Frustrating spins 1 on a pair of butterflies linked at the bodies

All 8 sites have spin s = 1. H = Σ J Sᵢ·Sⱼ over 12 bonds:
J = 3 on 1–5, 2–6
J = 1 on 1–2, 1–3, 1–4, 5–6, 6–7, 6–8
J = x on 2–3, 2–4, 5–7, 5–8
As x rises from 0, bound the first point x* at which the ground state's total spin changes.

Bounds are rounded outwards (lower ones down, upper ones up), and the intercepts and slopes of the states' lines are rounded up. Percentages come from the printed bounds.

Write H = A + xB. For x ≤ 0, Lieb–Mattis applies to the sublattices {1,6} and {2,3,4,5,7,8}, of spins 2×1 = 2 and 6×1 = 6, so S = 4. Let E be the lowest energy with S = 4, and F that of the other 8 sectors. Certified diagonalization (<0.1 s) gives, at x = 0:
S | multiplets | energy ≥ | slope ⟨B⟩ ≤
0 | 91 | −13.992 | −2.241
1 | 232 | −14.286 | −1.137
2 | 280 | −14.714 | 0.260
3 | 238 | −15.186 | 1.730
4 | 154 | −15.669 | 3.243
5 | 76 | −10.983 | 3.067
6 | 28 | −5.038 | 3.068
7 | 7 | 2.725 | 3.494
The one sector left out has energy ≥ 11.999.

Split B into solvable pieces, with S(…) summing spins:
  S₂·S(3,4) ≥ −1×(2 + 1) = −3; likewise S₅·S(7,8)
So B ≥ −2×3 = −6. By Weyl, F ≥ −15.186 − 6x while E's state at x = 0 gives E ≤ −15.668 + 3.243x, so x* ≥ 0.482/9.243 ≥ 0.0521.

E and F are concave, so they lie above their chords and below their states' lines ⟨A⟩ + x⟨B⟩. The spin holds while one of E's lines is under F's chords, and has changed once one of F's lines is under E's chords. A coarse scan first finds the spin changed at x = 0.5, so start there.
x = 0.5: E ≥ −14.184 with line −15.469 + 2.571x, and F ≥ −15.449 (S = 0) with line −13.703 − 3.489x.
  −15.668 + 3.243x minus F's chord is −0.482 at 0 and 1.4025 at 0.5, so x* ≥ 0.5×0.482/1.8845 ≥ 0.12.
  −13.703 − 3.489x minus E's chord is 1.966 at 0 and −1.2635 at 0.5, so x* ≤ 0.5×1.966/3.2295 ≤ 0.31.
x = 0.2: E ≥ −15.038 with line −15.649 + 3.059x, and F ≥ −14.889 (S = 3) with line −15.134 + 1.23x.
  [0, 0.2] is safe: at worst, at 0.2, −15.037 < −14.889.
  −15.649 + 3.059x minus F's chord is −0.1482 at 0.2 and 1.3295 at 0.5, so x* ≥ 0.2 + 0.3×0.1482/1.4777 ≥ 0.230.
  −15.134 + 1.23x minus E's chord is 0.15 at 0.2 and −0.335 at 0.5, so x* ≤ 0.2 + 0.3×0.15/0.485 ≤ 0.293.
x = 0.32: E ≥ −14.68 with line −15.609 + 2.906x, and F ≥ −14.854 (S = 0) with line −13.858 − 3.107x.
  −15.649 + 3.059x minus F's chord is −0.1482 at 0.2 and 0.18388 at 0.32, so x* ≥ 0.2 + 0.12×0.1482/0.33208 ≥ 0.253.
  −15.134 + 1.23x minus E's chord is 0.15 at 0.2 and −0.0604 at 0.32, so x* ≤ 0.2 + 0.12×0.15/0.2104 ≤ 0.286.
x = 0.27: E ≥ −14.827 with line −15.629 + 2.975x, and F ≥ −14.81 (S = 3) with line −15.088 + 1.034x.
  [0.2, 0.27] is safe: at worst, at 0.27, −14.825 < −14.810.
  −15.629 + 2.975x minus F's chord is −0.01575 at 0.27 and 0.177 at 0.32, so x* ≥ 0.27 + 0.05×0.01575/0.19275 ≥ 0.2740.
  −15.088 + 1.034x minus E's chord is 0.01818 at 0.27 and −0.07712 at 0.32, so x* ≤ 0.27 + 0.05×0.01818/0.0953 ≤ 0.2796.
x = 0.282: E ≥ −14.7908 with line −15.6251 + 2.959x, and F ≥ −14.797 (S = 3) with line −15.0787 + 0.9993x.
  −15.6251 + 2.959x minus F's chord is −0.01617 at 0.27 and 0.006338 at 0.282, so x* ≥ 0.27 + 0.012×0.01617/0.022508 ≥ 0.2786.
  −15.0787 + 0.9993x minus E's chord is 0.018111 at 0.27 and −0.0060974 at 0.282, so x* ≤ 0.27 + 0.012×0.018111/0.0242084 ≤ 0.2790.

So 0.2786 ≤ x* ≤ 0.2790. The width is 0.14% of the lower end, and Weyl's bound reached 19% of that end. To first order in x, S = 0 would cross at (−13.992 + 15.669)/(3.243 + 2.241) ≈ 0.306. Classical spins start to cant near 0.333. Further diagonalization finds a ground state with S = 3 at x = 0.28; S = 0 at x = 0.5, 1, 1.5, 2, 3, 5 and 10.